Bottom of the lowest band, from local energies, in a tetragonal lattice with space group P4bm

A particle in the infinite continuum has H = −∇² + V, where

V = −0.1 C₁ + 0.1 C₂ + 0.1 C₃
C₁ = cos z
C₂ = sin z
C₃ = sin 2x sin y cos z − sin x sin 2y cos z

The coordinates are the phases bᵢ·r of the cell's reciprocal basis, so ∇² = ∂x² + ∂y² + 0.75∂z², with energies in units of ħ²b₁²/2m. Reciprocal vectors G = (h, j, l) have integer entries, and |G|² = h² + j² + 0.75l². Bound the least energy E₀, which is measured from V's mean.

Bounds are rounded outwards (lower ones down, upper ones up). Percentages come from the printed numbers.

Term by term V ≥ −(0.1×1 + 0.1×1 + 0.1×2) = −0.4, and subdividing the cell proves V ≥ v = −0.273. To improve on E₀ ≥ −0.273, write H = (∇ + ∇S)†·(∇ + ∇S) + ε, with S real and periodic. Here ε = V + ∇²S − |∇S|² is the local energy of exp(−S). The first term is nonnegative and annihilates exp(−S), so min ε ≤ E₀ ≤ max ε (Barta).

Build S from C₁, C₂ and C₃. Each symmetrized wave C below has −∇²C = tC, so its coefficient in ∇Cᵢ·∇Cⱼ is that in CᵢCⱼ times (tᵢ + tⱼ − t)/2.

wave | t | size at most
C₁ | 0.75 | 1
C₂ | 0.75 | 1
C₃ | 5.75 | 2
C₄ = cos x cos y | 2 | 1
C₅ = cos 2z | 3 | 1
C₆ = sin 2z | 3 | 1
C₇ = cos 2x + cos 2y | 4 | 2
C₈ = sin 2x sin y − sin x sin 2y | 5 | 2
C₉ = cos x cos y cos 2z | 5 | 1
C₁₀ = cos 2x cos 2z + cos 2y cos 2z | 7 | 2
C₁₁ = sin 2x sin y cos 2z − sin x sin 2y cos 2z | 8 | 2
C₁₂ = sin 2x sin y sin 2z − sin x sin 2y sin 2z | 8 | 2
C₁₃ = cos 3x cos y + cos x cos 3y | 10 | 2
C₁₄ = cos 3x cos y cos 2z + cos x cos 3y cos 2z | 13 | 2
C₁₅ = cos 4x + cos 4y | 16 | 2
C₁₆ = cos 3x cos 3y | 18 | 1
C₁₇ = cos 4x cos 2z + cos 4y cos 2z | 19 | 2
C₁₈ = cos 4x cos 2y + cos 2x cos 4y | 20 | 2
C₁₉ = cos 3x cos 3y cos 2z | 21 | 1
C₂₀ = cos 4x cos 2y cos 2z + cos 2x cos 4y cos 2z | 23 | 2

C₁² = 1/2 + (1/2) C₅, so |∇C₁|² = 3/8 − (3/8) C₅
C₁C₂ = (1/2) C₆, so ∇C₁·∇C₂ = −(3/8) C₆
C₁C₃ = (1/2) C₈ + (1/2) C₁₁, so ∇C₁·∇C₃ = (3/8) C₈ − (3/8) C₁₁
C₂² = 1/2 − (1/2) C₅, so |∇C₂|² = 3/8 + (3/8) C₅
C₂C₃ = (1/2) C₁₂, so ∇C₂·∇C₃ = −(3/8) C₁₂
C₃² = 1/4 − (1/4) C₄ + (1/4) C₅ − (1/8) C₇ − (1/4) C₉ − (1/8) C₁₀ + (1/4) C₁₃ + (1/4) C₁₄ − (1/8) C₁₅ − (1/4) C₁₆ − (1/8) C₁₇ + (1/8) C₁₈ − (1/4) C₁₉ + (1/8) C₂₀, so |∇C₃|² = 23/16 − (19/16) C₄ + (17/16) C₅ − (15/32) C₇ − (13/16) C₉ − (9/32) C₁₀ + (3/16) C₁₃ − (3/16) C₁₄ + (9/32) C₁₅ + (13/16) C₁₆ + (15/32) C₁₇ − (17/32) C₁₈ + (19/16) C₁₉ − (23/32) C₂₀

For S = s₁C₁ + s₂C₂ + s₃C₃, ε has mean −0.375 s₁² − 0.375 s₂² − 1.4375 s₃², and its terms include C₁ times −0.1 − 0.75 s₁, C₂ times 0.1 − 0.75 s₂ and C₃ times 0.1 − 5.75 s₃.

The coefficients −2/15, 2/15 and 2/115 would make ∇²S cancel V. Tuned for a term-by-term estimate, S = −0.13 C₁ + 0.13 C₂ + 0.017 C₃ gives
ε = −0.0130904375 − 0.0025 C₁ + 0.0025 C₂ + 0.00225 C₃ + 0.0003431875 C₄ − 0.0003070625 C₅ − 0.012675 C₆ + 0.00013546875 C₇ + 0.0016575 C₈ + 0.0002348125 C₉ + 0.00008128125 C₁₀ − 0.0016575 C₁₁ + 0.0016575 C₁₂ − 0.0000541875 C₁₃ + 0.0000541875 C₁₄ − 0.00008128125 C₁₅ − 0.0002348125 C₁₆ − 0.00013546875 C₁₇ + 0.00015353125 C₁₈ − 0.0003431875 C₁₉ + 0.00020771875 C₂₀.
The waves add up to at most 0.03539 in size, so E₀ ≥ −0.0485.

Tuned for the true minimum, S = −0.12 C₁ + 0.12 C₂ + 0.017 C₃ gives
ε = −0.0112154375 − 0.01 C₁ + 0.01 C₂ + 0.00225 C₃ + 0.0003431875 C₄ − 0.0003070625 C₅ − 0.0108 C₆ + 0.00013546875 C₇ + 0.00153 C₈ + 0.0002348125 C₉ + 0.00008128125 C₁₀ − 0.00153 C₁₁ + 0.00153 C₁₂ − 0.0000541875 C₁₃ + 0.0000541875 C₁₄ − 0.00008128125 C₁₅ − 0.0002348125 C₁₆ − 0.00013546875 C₁₇ + 0.00015353125 C₁₈ − 0.0003431875 C₁₉ + 0.00020771875 C₂₀.
Subdivision proves −0.0303 ≤ ε ≤ 0.017 everywhere.

Since min ε is concave in S, it can be maximized numerically, and then proved by subdivision. The listed waves join S in order of their terms' sizes in the last ε above. The shortfall is measured from the upper end of −0.0135678 ≤ E₀ ≤ −0.0135677, which Ritz's method and a Schur complement give in 509 fully symmetric functions (the ground state is positive, so it has that symmetry).

waves in S | rounded coefficients of C₁, C₂, C₃ | E₀ ≥ | relative shortfall | time
C₁, C₂ and C₃ | −0.12, 0.12, 0.018 | −0.0286 | 111% | 0.1 s
+ C₆, C₈ | −0.13, 0.13, 0.017 | −0.0173 | 28% | 0.2 s
+ C₁₁, C₁₂, C₂₀ | −0.13, 0.13, 0.017 | −0.0155 | 14% | 0.6 s
+ C₄, C₅, C₇, C₁₈, C₁₉ | −0.13, 0.13, 0.017 | −0.0150 | 11% | 3.1 s
+ C₉, C₁₀, C₁₃, C₁₄, C₁₅, C₁₆, C₁₇ | −0.13, 0.13, 0.017 | −0.0147 | 8.3% | 0.8 s
+ 20 more from the previous row's ε | −0.13, 0.13, 0.017 | −0.013629 | 0.45% | 1.3 s

Add one wave to C₁, C₂ and C₃ and optimize again, for six of the 17 others. C₄ with a rounded coefficient of 0.0016 gives E₀ ≥ −0.0281 (removing 3.3% of the shortfall), C₆ with −0.0046 gives −0.0191 (63%), C₈ with 0.00060 gives −0.0253 (22%), C₁₁ with −0.00034 gives −0.0282 (2.7%) and C₁₂ with 0.00045 gives −0.0256 (20%). C₂₀ removes little or nothing.

Second-order perturbation theory gives −0.1²×(1/2)/0.75 − 0.1²×(1/2)/0.75 − 0.1²×(1/4)/5.75 ≈ −0.01377, which is provably too low, by about 1.5% of |E₀|.